Weighted clusters for the spin-1 bilinear-biquadratic model on the J₁–J₂–J₃ square lattice, J = (1, 0.6, 0.4), b = −2

Spins 1 sit on the infinite J₁–J₂–J₃ square lattice. Its 2D cell has one site (A), and A(1,0) is A shifted by (1,0) cells. Each cell's six bonds form three symmetry classes:
class 1, J₁ = 1: A–A(1,0), A–A(0,1) (first neighbours, making a connected net)
class 2, J₂ = 0.6: A–A(1,1), A–A(1,−1) (second neighbours, making separate nets)
class 3, J₃ = 0.4: A–A(2,0), A–A(0,2) (third neighbours, making separate nets)
H = Σ J [Sᵢ·Sⱼ + b (Sᵢ·Sⱼ)²] counts each bond once, with b = −2 and ħ = 1. Bound the ground-state energy per site, e.

Bounds are rounded outwards (lower ones down, upper ones up), and a tiny safety margin can shift even round values. Gaps and percentages come from the printed numbers.

Let c₁, c₂, c₃ be the means of ⟨S·S⟩ over each class and q₁, q₂, q₃ those of ⟨(S·S)²⟩ over each class. Then e = 2c₁ + 1.2 c₂ + 0.8 c₃ − 4q₁ − 2.4 q₂ − 1.6 q₃. One bond has S·S = −2, −1, 1 at total spin 0, 1, 2, with levels −10, −3, −1 in class 1; −6, −1.8, −0.6 in class 2; −4, −1.2, −0.4 in class 3. Term by term, e ≥ −2 × 10 − 2 × 6 − 2 × 4 = −40.0000.

Any state bounds e from above. These repeat a unit along the given cell vectors, perhaps with commuting or disjoint gates on top, so that interval arithmetic can evaluate them on the infinite lattice.
optimized unit | repeated by | e ≤
one unentangled spin | (1,0) (0,1) | −16 + 10⁻⁶
one 9-site cluster | (3,0) (0,3) | −17.0385
one 9-site cluster joined by three 3-site gates | (3,0) (1,3) | −17.4090

For Anderson's cluster bound, spread one cell's total couplings, 2 for c₁, 1.2 for c₂, 0.8 for c₃, −4 for q₁, −2.4 for q₂ and −1.6 for q₃, over the matching terms in a cluster, to make an operator W. Averaged over its symmetry copies, ⟨W⟩ = e in the ground state, so e ≥ λ for its lowest eigenvalue λ. The weights can be tuned, and other terms added with weights that cancel over equivalent places, since neither changes that average. These are five of 38 clusters tried with tuned weights, each the best trade-off of bound and simplicity in its size range, except IV, picked as a weaker contrast:
I, A with four of its twelve neighbours: A, A(1,0), A(−1,0), A(0,1), A(0,−1)
II, a 5-site simplex with one of its 20 neighbours: A, A(1,0), A(−1,0), A(0,1), A(0,−1), A(−2,0)
III, a square with four of its 24 neighbours: A, A(1,0), A(1,2), A(0,2), A(0,1), A(1,1), A(−1,1), A(2,1)
IV, a tetrahedron with four of its 21 neighbours: A, A(2,0), A(1,1), A(1,−1), A(0,1), A(0,−1), A(2,1), A(2,−1)
V, a square with four of its 24 neighbours and two further sites: A, A(1,0), A(1,2), A(0,2), A(0,1), A(1,1), A(−1,1), A(2,1), A(−2,1), A(3,1)

The table has certified lower bounds on e, with the number of free weights in brackets. The gap is from a row's best bound to the best trial state's energy, relative to 6.7423, that state's depth below the infinite-temperature energy −32/3.
cluster | sites | bonds by class | equal weights | tuned weights | added pair terms | added four-site terms | gap | seconds
I | 5 | 4+4+2 | −20.9628 | none free | none free | none free | 53% | <0.1
II | 6 | 5+4+3 | −21.5003 | −20.8001 (12) | none free | −20.8001 (17) | 50% | 0.2
III | 8 | 9+8+4 | −20.3224 | −19.5684 (10) | −19.5684 (12) | −19.5684 (31) | 32% | 1
IV | 8 | 8+4+6 | −20.9783 | −20.6739 (2) | none free | none free | 48% | 0.4
V | 10 | 11+8+6 | −20.1635 | −18.9735 (14) | −18.8949 (20) | not run | 22% | 19
On V, tuned weights close 43% of the gap from −20.1635 and added pair terms 2.9%.

Number the sites of III from 1 to 8. Each row's terms share its weight evenly.
for | terms | equal weight | mean in a ground state of that W | tuned weight
c₁ | 1–2, 3–4 | 4/9 | −0.849 | −0.4
c₁ | 1–5, 2–6, 3–6, 4–5 | 8/9 | −0.294 | 0.9
c₁ | 5–6 | 2/9 | −0.053 | 0.7
c₁ | 5–7, 6–8 | 4/9 | −0.617 | 0.8
c₂ | 1–6, 2–5, 3–5, 4–6 | 0.6 | −0.092 | −0.1
c₂ | 1–7, 2–8, 3–8, 4–7 | 0.6 | −0.419 | 1.3
c₃ | 1–4, 2–3 | 0.4 | −0.625 | 0.8
c₃ | 5–8, 6–7 | 0.4 | −0.558 | 0
q₁ | 1–2, 3–4 | −8/9 | 2.677 | −0.4
q₁ | 1–5, 2–6, 3–6, 4–5 | −16/9 | 2.211 | −2.1
q₁ | 5–6 | −4/9 | 2.031 | −0.8
q₁ | 5–7, 6–8 | −8/9 | 2.575 | −0.7
q₂ | 1–6, 2–5, 3–5, 4–6 | −1.2 | 1.984 | −3.4
q₂ | 1–7, 2–8, 3–8, 4–7 | −1.2 | 2.334 | 1
q₃ | 1–4, 2–3 | −0.8 | 2.462 | 0.4
q₃ | 5–8, 6–7 | −0.8 | 2.456 | −2
Equal weights let q₁ be 2.031 on 5–6 but 2.677 on the equivalent 1–2. Tuning gives these two terms the weights −0.80 and −0.20, and both means become 2.180 in a mixture of the tuned W's lowest states. For total Sᶻ = 0, 1, 2, 3, 4, W's lowest levels are −19.5728, −19.4051, −19.4051, −18.9746, −18.9746, and no other sector goes below the least of them. With these rounded weights, interval Cholesky factorization proves W ≥ −19.5729, so e ≥ −19.5729. The table's −19.5684 comes from a separate certificate, with the weights tuned to seven decimals.

The best lower bound is the table's entry for V with added pair terms, whose certificate isn't printed. So −18.8949 ≤ e ≤ −17.4090, which is 1.4090 to 2.8949 below the unentangled state's −16.
uncertified mean | optimum of cluster V | best trial state | difference × coefficient in e
c₁ | −0.2596 | −0.3211 | −0.1230
c₂ | −0.3087 | −0.0550 | 0.3044
c₃ | −0.1973 | −0.0276 | 0.1358
q₁ | 2.2285 | 2.2361 | −0.0304
q₂ | 2.2858 | 1.9600 | 0.7819
q₃ | 2.1545 | 1.8939 | 0.4170
The last column adds up to 1.4857, which differs from cluster V's gap of 1.4859 owing to rounding.

Retuning cluster III, without added terms, at other values of b gives these bounds, beside some of its uncertified means:
b | e ≥ | q₁ | q₂ | q₃
−3.5 | −33.3224 | 2.20 | 2.28 | 2.55
−3 | −28.7369 | 2.19 | 2.28 | 2.56
−2.5 | −24.1521 | 2.19 | 2.28 | 2.58
−1.5 | −14.9868 | 2.17 | 2.26 | 2.64
−1 | −10.4109 | 2.14 | 2.24 | 2.72
0 | −1.8585 | 1.53 | 1.33 | 1.94
Used as a trial state at another b, the original ground state has energy e + (2q₁ + 1.2 q₂ + 0.8 q₃)(b + 2), which can't be below that row's bound. Since e ≤ −17.4090, b = 0 gives 2q₁ + 1.2 q₂ + 0.8 q₃ ≥ (−1.8585 + 17.4090)/2 ≥ 7.775 and b = −3.5 gives 2q₁ + 1.2 q₂ + 0.8 q₃ ≤ (−33.3224 + 17.4090)/(−1.5) ≤ 10.609.